Quantum Max Cut on a graph with 12 vertices and 16 edges, with weights

On 12 qubits, hᵢⱼ = (1 − SWAPᵢⱼ)/2 projects on a singlet. Bound the top eigenvalue λ of Σ w hᵢⱼ over the 16 edges:
w = 3 on 4–5, 10–11
w = 2 on 3–6, 9–12
w = 1 on 1–2, 1–9, 2–3, 2–6, 3–4, 5–6, 6–7, 7–8, 8–9, 8–12, 9–10, 11–12

Bounds are rounded outwards (lower ones down, upper ones up). Percentages come from the printed bounds, and the share of λ that the matching achieves is rounded down.

Any state's score bounds λ from below. A maximum cut, {1,4,6,8,10,12} | {2,3,5,7,9,11}, misses 2–3, 8–12, and scores 20/2 as a product state. Singlets on the matching 1–2, 3–6, 4–5, 7–8, 9–12, 10–11 leave 1/4 on the other edges, and score 12 + 10/4 = 14.5.

From above, a star of d edges has Σh ≤ (d+1)/2, so the positive parts of 2⟨h⟩ − 1 form a fractional matching. Its dual, yᵢ + yⱼ ≥ w with y = 3 on {4,11}, 2 on {9} and 1 on {2,3,6,8} (0 elsewhere), gives λ ≤ (22 + 12)/2 = 17.

Squares of Hermitian operators are nonnegative, and expand by h² = h and {hᵢⱼ, hᵢₖ} = (hᵢⱼ + hᵢₖ − hⱼₖ)/2. Images are under (1 7)(2 8)(3 12)(4 11)(5 10)(6 9).
  (8 − 7h₁,₂ − 3h₁,₉)² = 64 − 52.5h₁,₂ − 28.5h₁,₉ − 10.5h₂,₉, weight 18, 2 images
  (6 − 2h₃,₄ − 5h₄,₅)² = 36 − 15h₃,₄ − 30h₄,₅ − 5h₃,₅, weight 64, 2 images
  (8 − 7h₄,₅ − 3h₅,₆)² = 64 − 52.5h₄,₅ − 28.5h₅,₆ − 10.5h₄,₆, weight 18, 2 images
  (10 − 3(h₁,₉ + h₉,₁₀) − 8h₉,₁₂)² = 100 − 34.5(h₁,₉ + h₉,₁₀) − 72h₉,₁₂ − 4.5h₁,₁₀ − 12(h₁,₁₂ + h₁₀,₁₂), weight 13, 2 images
  (3 − 2(h₂,₃ + h₂,₆ + h₃,₆))² = 9 − 6(h₂,₃ + h₂,₆ + h₃,₆), weight 160, 2 images
The weighted sum is ≥ 0, with constant 2×18×64 + 2×64×36 + 2×18×64 + 2×13×100 + 2×160×9 = 14696. Dropping non-edges, each coefficient of −h should reach 960w:
  1–2, 7–8: 18×52.5 = 945, short by 15 each
  1–9, 6–7: 18×28.5 + 13×34.5 = 961.5
  2–3, 8–12: 160×6 = 960
  2–6, 8–9: 160×6 = 960
  3–4, 11–12: 64×15 = 960
  3–6, 9–12: 13×72 + 160×6 = 1896, short by 24 each
  4–5, 10–11: 64×30 + 18×52.5 = 2865, short by 15 each
  5–6, 9–10: 18×28.5 + 13×34.5 = 961.5
Since h ≤ 1, λ ≤ (14696 + 108)/960 < 15.4209.

Diagonalization certifies 15.01645 ≤ λ ≤ 15.01646. Measured from the lower end, the stars are 13% off and these squares 2.7%. At level k of a hierarchy, a semidefinite program finds the best sum of squares of degree-k polynomials in Paulis or swaps:
  Pauli level 1 (36 moments): λ ≤ 19.3082, 29% off
  swap level 1 (801 moments, 0.2 s): λ ≤ 15.0534, 0.25% off
  Pauli level 2 (801 moments, 0.6 s): λ ≤ 15.0202, 0.025% off
  swap level 1 plus products of two edges (2568 moments, 8 s): λ ≤ 15.01646, <0.001% off

Uncertified ⟨h⟩ at swap level 1 (in brackets, the top eigenstate), for one edge of each symmetry class: 0.94 (0.97) on 1–2, 0.45 (0.41) on 1–9, 0.32 (0.27) on 2–3, 0.25 (0.25) on 2–6, 0.45 (0.45) on 3–4, 0.91 (0.93) on 3–6, 0.95 (0.96) on 4–5, 0.45 (0.44) on 5–6. The relaxation puts 7.512 on the 21 pairs within {1,2,8…12}, where a total spin ≥ 1/2 allows (7 − 1)(7 + 3)/8 = 7.5. That constraint with its symmetry images gives 15.0489, closing 12% of the gap.

Total spin 6 scores 0. For each lower total spin S, the top eigenvalue, and its bound from swap level 1 with ⟨hS²⟩ = S(S+1)⟨h⟩ imposed:
  S = 5, irrep [11,1], dimension 12 − 1 = 11: 3.925; bound 4.038
  S = 4, irrep [10,2], dimension 66 − 12 = 54: 7.845; bound 7.888
  S = 3, irrep [9,3], dimension 220 − 66 = 154: 10.502; bound 10.974
  S = 2, irrep [8,4], dimension 495 − 220 = 275: 13.125; bound 13.236
  S = 1, irrep [7,5], dimension 792 − 495 = 297: 14.160; bound 14.507
  S = 0, irrep [6,6], dimension 924 − 792 = 132: 15.016; bound 15.047
Only S = 0 has a bound reaching λ.

By the printed squares alone, the matching achieves 14.5/15.4209 ≥ 94.0% of λ.